The scattering length of the finite-range potential r⁴(1 − r⁴) in the s wave, bounded by its Born series

In the continuum in three dimensions, H = −∇² + g v(r) (ħ = 1, mass ½), with v(r) = r⁴(1 − r⁴) for r < 1 and v = 0 beyond. At zero energy and ℓ = 0 the radial function R approaches 1 − a/r. How tightly do N Born terms confine a at g = 50 and g = −9.9, and what changes with ℓ = 1?

Bounds are rounded outwards (lower ones down, upper ones up), as is the limit on the eigenvalues x, but coefficients in formulas go to the nearest. Percentages, except shares of μ, come from the printed numbers.

Expand R = Σ(−g)ⁿfₙ from the free solution f₀ = 1. Later orders are bounded and solve −fₙ₊₁″ − 2fₙ₊₁′/r = v fₙ with fₙ₊₁′(1) = −fₙ₊₁(1). Then a = m₀g − m₁g² + m₂g³ − …, with mₙ = fₙ₊₁(1).

v f₀ = r⁴ − r⁸
f₁ = 1/15 − r⁶/42 + r¹⁰/110
m₀ = 4/77 ≈ 0.05194805
v f₁ = r⁴/15 − r⁸/15 − r¹⁰/42 + 38r¹⁴/1155 − r¹⁸/110
f₂ = 563/138600 − r⁶/630 + r¹⁰/1650 + r¹²/6552 − 19r¹⁶/157080 + r²⁰/46200
m₁ = 160/51051 ≈ 0.003134121
m₂ ≈ 0.0001897980, m₃ ≈ 0.00001149584, m₄ ≈ 6.962944×10⁻⁷

These are moments of a positive measure μ on the eigenvalues x of the Birman–Schwinger kernel K = √v (−∇²)⁻¹ √v, and a = ∫ g dμ/(1 + gx). Here Tr K = 1/15 ≈ 0.066667, which exceeds each x, so 0 < x < 1/15. For g > −15, Jensen's inequality for dμ shows that (4g/77)/(1 + 40g/663) is below a for repulsion and above it for attraction. For x dμ it gives a ≤ 4g/77 − (160g²/51051)/(1 + 0.0605586g). For (1 − 15x)dμ, whose mean is (m₁ − 15m₂)/(m₀ − 15m₁) ≈ 0.0581718, it gives a ≥ 0.0387391g/(1 + 0.0581718g) + 0.0132089g/(1 + g/15). With m₀m₂ − m₁² ≈ 3.6926×10⁻⁸, m₀m₃ − m₁m₂ ≈ 2.3363×10⁻⁹ and m₁m₃ − m₂² ≈ 6.0395×10⁻¹², the two-point Gauss rule sharpens the first formula to (4g/77 + 0.000152613g²)/(1 + 0.0632696g + 0.000163559g²). Decimals are shown rounded, while these formulas, the Born sums and the bounds use unrounded ones. The tables use such rules for N moments, fixing nodes at the ends of the range as needed (Radau, Lobatto), and gaps are relative to a as found by direct integration.

At g = 50 the series diverges, its radius being below m₀/m₁ ≈ 16.58:
N | Born sum | lower | upper | gap
1 | 2.597 | 0.599 | 2.60 | 307%
2 | −5.238 | 0.6466 | 0.790 | 22%
3 | 18.49 | 0.6479 | 0.65217 | 0.66%
4 | −53.36 | 0.6515064 | 0.65199 | 0.074%
5 | 164.2 | 0.6515082 | 0.65151434 | 0.00094%
Direct integration (uncertified) gives 0.65151403, so the upper bound has 98% of the slack at N = 4. The hard sphere's a ≤ 1 beats the upper bound up to N = 1.

At g = −9.9 the sector has no bound state, since 9.9 < 15:
N | Born sum | lower | upper | gap
1 | −0.5143 | −1.52 | −0.51 | 79%
2 | −0.8215 | −1.42 | −1.2770 | 11%
3 | −1.006 | −1.2890 | −1.28132 | 0.60%
4 | −1.116 | −1.28167 | −1.28144174 | 0.018%
Direct integration (uncertified) gives −1.28144209, so the four-term sum misses by 13% and the Gauss rule by 0.000027%.

With ℓ = 1, R approaches r − a/r², R/r = Σ(−g)ⁿfₙ, f₀ = 1 and −fₙ₊₁″ − 4fₙ₊₁′/r = v fₙ with fₙ₊₁′(1) = −3fₙ₊₁(1):
v f₀ = r⁴ − r⁸
f₁ = 1/45 − r⁶/54 + r¹⁰/130
m₀ = 4/351 ≈ 0.01139601
v f₁ = r⁴/45 − r⁸/45 − r¹⁰/54 + 46r¹⁴/1755 − r¹⁸/130
f₂ = 251/631800 − r⁶/2430 + r¹⁰/5850 + r¹²/9720 − 23r¹⁶/266760 + r²⁰/59800
m₁ = 1312/6902415 ≈ 0.0001900784
m₂ ≈ 3.249702×10⁻⁶, m₃ ≈ 5.571561×10⁻⁸
Now Tr K = 1/45 ≈ 0.022222, so 0 < x < 1/45. For g > −45, 0.00929127g/(1 + 0.0154238g) + 0.00210474g/(1 + g/45) ≤ a ≤ 4g/351 − (1312g²/6902415)/(1 + 0.0170966g). At g = 50 that is 0.3121 ≤ a ≤ 0.31361, around the integrated 0.3133509, a gap of 0.48% instead of 0.66%. The Gauss rule (4g/351 + 0.0000272594g²)/(1 + 0.0190714g + 0.0000329376g²) gives a ≥ 0.3133478. Numerically, the largest x is 1/58.30 instead of 1/16.51, and its share of μ 97% instead of 99.6%.